Delsarte–Yudin bounds for 52 particles on the sphere S² with the soft-core repulsion 1/(1 + (r/1.2)⁶)

N = 52 classical particles lie on the unit sphere in ℝ³, and r is the chord between two. The energy E sums 1/(1 + (r/1.2)⁶) over all 1326 pairs, and E₀ is its minimum. Particles may coincide.

Bounds are rounded outwards (lower ones down, upper ones up). Gaps and the slack on the trial come from the printed bounds.

Write 1/(1 + (r/1.2)⁶) as f(t), with t = x·y = 1 − r²/2. The zonal polynomials of S² are P₁ = t, P₂ = (3t² − 1)/2, P₃ = (5t³ − 3t)/2, P₄ = (35t⁴ − 30t² + 3)/8, P₅ = (63t⁵ − 70t³ + 15t)/8, … By the addition theorem, each structure factor S_k = 1 + (1/26) Σ_pairs P_k(t) is a sum of squares. For h = Σ c_k P_k,
E = 1352 c₀ − 26 h(1) + Σ_pairs (f − h) + 26 Σ_(k≥1) c_k S_k,
so E₀ ≥ 1352 c₀ − 26 h(1) if h ≤ f and c₁, c₂, … ≥ 0. Numerically f = 0.412 + 0.574 P₁ + 0.196 P₂ − 0.0817 P₃ − 0.106 P₄ − 0.0310 P₅ + 0.0170 P₆ + … The negative P₃ term rules out h = f.

Linear programs find h, and interval arithmetic proves h ≤ f. The dual optimum (uncertified) gives a particle w partners at each contact point t, and its first negative S_k shows the least degree worth trying next.
degree | t (w) with w ≥ 0.01 | f(t) | lower bound | next S_k ≤ −0.002 (k ≤ 30) | seconds
1 | −0.02 (51) | 0.26 | 345 | S₂ = −24 | 0.05
2 | −1 (4.9), −0.178 (35.8), 1 (10.3) | 0.045, 0.186, 1 | 446.15 | S₅ = −3.9 | 0.03
5 | −0.939 (5.6), −0.173 (35.1), 1 (10.3) | 0.049, 0.188, 1 | 446.98 | – | 0.05

The best of 300 descents puts the particles on 4 sites, to within r = 0.02: 4 sites holding 13. Pairs of sites lie at t = −1/3 (×6). Its S_k start 0, 0, 29, 13, 0, 21. Its verified energy gives 446.98 ≤ E₀ ≤ 449.95. Random positions average 546.85, so the correlation energy (the amount that the upper bound saves) is 96.90. Relative to the correlation energy, the gap is 108% at degree 1, 3.9% at 2 and 3.1% at 5.

A short certificate is exactly
h = 0.3497 + 0.469 P₁ + 0.172 P₂ + 0.009 P₅,
with h ≤ f proved on 13 subintervals. It has h(1) = 0.9997 against f(1) = 1, so E₀ ≥ 446.80. Its slack on the trial is 3.15. From unrounded values, the S_k supply under 0.1% of that. The table shares out the rest, assigning the trial's pairs to the nearest local minimum of f − h.
t | P₁, P₂, P₅ | f | h | pairs | share of slack
−0.948 | −0.948, 0.848, −0.352 | 0.0481 | 0.0478 | 0 | 0%
−0.174 | −0.174, −0.455, −0.281 | 0.1874 | 0.1874 | 1014 | 97.0%
1 | 1, 1, 1 | 1.0000 | 0.9997 | 312 | 3.0%

The same h gives E₀ ≥ 0.17485N² − 0.49985N for every N.
N | lower | trial's sites × occupancy | upper
50 | 412.13 | 2×13 + 2×12 | 415.41
51 | 429.29 | 3×13 + 1×12 | 432.59
52 | 446.80 | 4×13 | 449.95
53 | 464.66 | 1×14 + 3×13 | 468.21
54 | 482.87 | 2×14 + 2×13 | 486.63

Must particles come close? If all pairs have r ≥ r₀, h ≤ f is only needed there, and degree 30 gives E ≥ 447.04 for r₀ = 0.02, E ≥ 447.36 for r₀ = 0.05 and E ≥ 450.64 for r₀ = 0.1. The last exceeds the upper bound, so every ground state has a pair with r < 0.1.